Bottom of the lowest band, from local energies, in a tetragonal lattice with space group P4/nmm

A particle in the infinite continuum has H = −∇² + V, where

V = 0.1 C₁ + 0.1 C₂ + 0.2 C₃
C₁ = cos z
C₂ = sin x sin z + sin y sin z
C₃ = sin x sin y

The coordinates are the phases bᵢ·r of the cell's reciprocal basis, so ∇² = ∂x² + ∂y² + 0.75∂z², with energies in units of ħ²b₁²/2m. Reciprocal vectors G = (h, j, l) have integer entries, and |G|² = h² + j² + 0.75l². Bound the least energy E₀, which is measured from V's mean.

Bounds are rounded outwards (lower ones down, upper ones up). Percentages come from the printed numbers.

Term by term V ≥ −(0.1×1 + 0.1×2 + 0.2×1) = −0.5, and subdividing the cell proves V ≥ v = −0.301. To improve on E₀ ≥ −0.301, write H = (∇ + ∇S)†·(∇ + ∇S) + ε, with S real and periodic. Here ε = V + ∇²S − |∇S|² is the local energy of exp(−S). The first term is nonnegative and annihilates exp(−S), so min ε ≤ E₀ ≤ max ε (Barta).

Build S from C₁, C₂ and C₃. Each symmetrized wave C below has −∇²C = tC, so its coefficient in ∇Cᵢ·∇Cⱼ is that in CᵢCⱼ times (tᵢ + tⱼ − t)/2.

wave | t | size at most
C₁ | 0.75 | 1
C₂ | 1.75 | 2
C₃ | 2 | 1
C₄ = sin x sin y cos z | 2.75 | 1
C₅ = cos 2z | 3 | 1
C₆ = cos 2x + cos 2y | 4 | 2
C₇ = sin x sin 2z + sin y sin 2z | 4 | 2
C₈ = sin x sin y cos 2z | 5 | 1
C₉ = cos 2x sin y sin z + sin x cos 2y sin z | 5.75 | 2
C₁₀ = cos 2x cos 2z + cos 2y cos 2z | 7 | 2
C₁₁ = cos 2x cos 2y | 8 | 1

C₁² = 1/2 + (1/2) C₅, so |∇C₁|² = 3/8 − (3/8) C₅
C₁C₂ = (1/2) C₇, so ∇C₁·∇C₂ = −(3/8) C₇
C₁C₃ = C₄, so ∇C₁·∇C₃ = 0
C₂² = 1/2 + C₃ − (1/2) C₅ − (1/4) C₆ − C₈ + (1/4) C₁₀, so |∇C₂|² = 7/8 + (3/4) C₃ − (1/8) C₅ + (1/16) C₆ + (3/4) C₈ − (7/16) C₁₀
C₂C₃ = (1/2) C₂ − (1/2) C₉, so ∇C₂·∇C₃ = (1/2) C₂ + (1/2) C₉
C₃² = 1/4 − (1/4) C₆ + (1/4) C₁₁, so |∇C₃|² = 1/2 − (1/2) C₁₁

For S = s₁C₁ + s₂C₂ + s₃C₃, ε has mean −0.375 s₁² − 0.875 s₂² − 0.5 s₃², and its terms include C₁ times 0.1 − 0.75 s₁, C₂ times 0.1 − 1.75 s₂ − s₂s₃ and C₃ times 0.2 − 2 s₃ − 0.75 s₂².

The coefficients 2/15, 2/35 and 0.1 would make ∇²S cancel V. Tuned for a term-by-term estimate, S = 0.13 C₁ + 0.054 C₂ + 0.099 C₃ gives
ε = −0.0137895 + 0.0025 C₁ + 0.000154 C₂ − 0.000187 C₃ + 0.006702 C₅ − 0.00018225 C₆ + 0.005265 C₇ − 0.002187 C₈ − 0.005346 C₉ + 0.00127575 C₁₀ + 0.0049005 C₁₁.
The waves add up to at most 0.04093 in size, so E₀ ≥ −0.0548.

Tuned for the true minimum, S = 0.12 C₁ + 0.049 C₂ + 0.094 C₃ gives
ε = −0.011918875 + 0.01 C₁ + 0.009644 C₂ + 0.01019925 C₃ + 0.005700125 C₅ − 0.0001500625 C₆ + 0.00441 C₇ − 0.00180075 C₈ − 0.004606 C₉ + 0.0010504375 C₁₀ + 0.004418 C₁₁.
At (π/2, π/2, 3π/2), ε ≈ −0.0273, and subdivision proves −0.0290 ≤ ε ≤ 0.040 everywhere.

Since min ε is concave in S, it can be maximized numerically, and then proved by subdivision. The listed waves join S in order of their terms' sizes in the last ε above. The shortfall is measured from the upper end of −0.01402131 ≤ E₀ ≤ −0.01402130, which Ritz's method and a Schur complement give in 795 fully symmetric functions (the ground state is positive, so it has that symmetry).

waves in S | rounded coefficients of C₁, C₂, C₃ | E₀ ≥ | relative shortfall | time
C₁, C₂ and C₃ | 0.12, 0.050, 0.095 | −0.0285 | 103% | 0.1 s
+ C₇, C₉ | 0.13, 0.053, 0.098 | −0.0253 | 80% | 0.2 s
+ C₅, C₁₀, C₁₁ | 0.13, 0.054, 0.098 | −0.0156 | 11% | 0.96 s
+ C₄, C₆, C₈ | 0.13, 0.054, 0.099 | −0.01482 | 5.7% | 0.9 s
+ 11 more from the previous row's ε | 0.13, 0.054, 0.099 | −0.014102 | 0.58% | 0.7 s
+ 22 more from the previous row's ε | 0.13, 0.054, 0.099 | −0.0140254 | 0.029% | 1.3 s

Second-order perturbation theory gives −0.1²×(1/2)/0.75 − 0.1²×(1/2)/1.75 − 0.2²×(1/4)/2 ≈ −0.01452, which is provably too low, by about 3.6% of |E₀|.

Scale V by λ, and compare the first row's bound and relative shortfall with those of the Schur complement on the 4 functions of least t, which lowers λV among the rest to a floor proved afresh for each λ. Barta's bounds use the unrounded coefficients.

λ | E₀ at most | floor of λV | rounded coefficients in S | Barta | Schur
0.25 | −0.000900493 | −0.0751 | 0.033, 0.014, 0.025 | −0.001957 (117%) | −0.000900504 (0.0012%)
1 | −0.01402130 | −0.301 | 0.12, 0.050, 0.095 | −0.0285 (103%) | −0.014032 (0.076%)
4 | −0.1957 | −1.21 | 0.36, 0.14, 0.34 | −0.308 (57%) | −0.2052 (4.9%)
16 | −1.96 | −4.81 | 0.86, 0.27, 0.97 | −2.36 (20%) | −3.45 (76%)

Barta's bound is the higher only at λ = 16.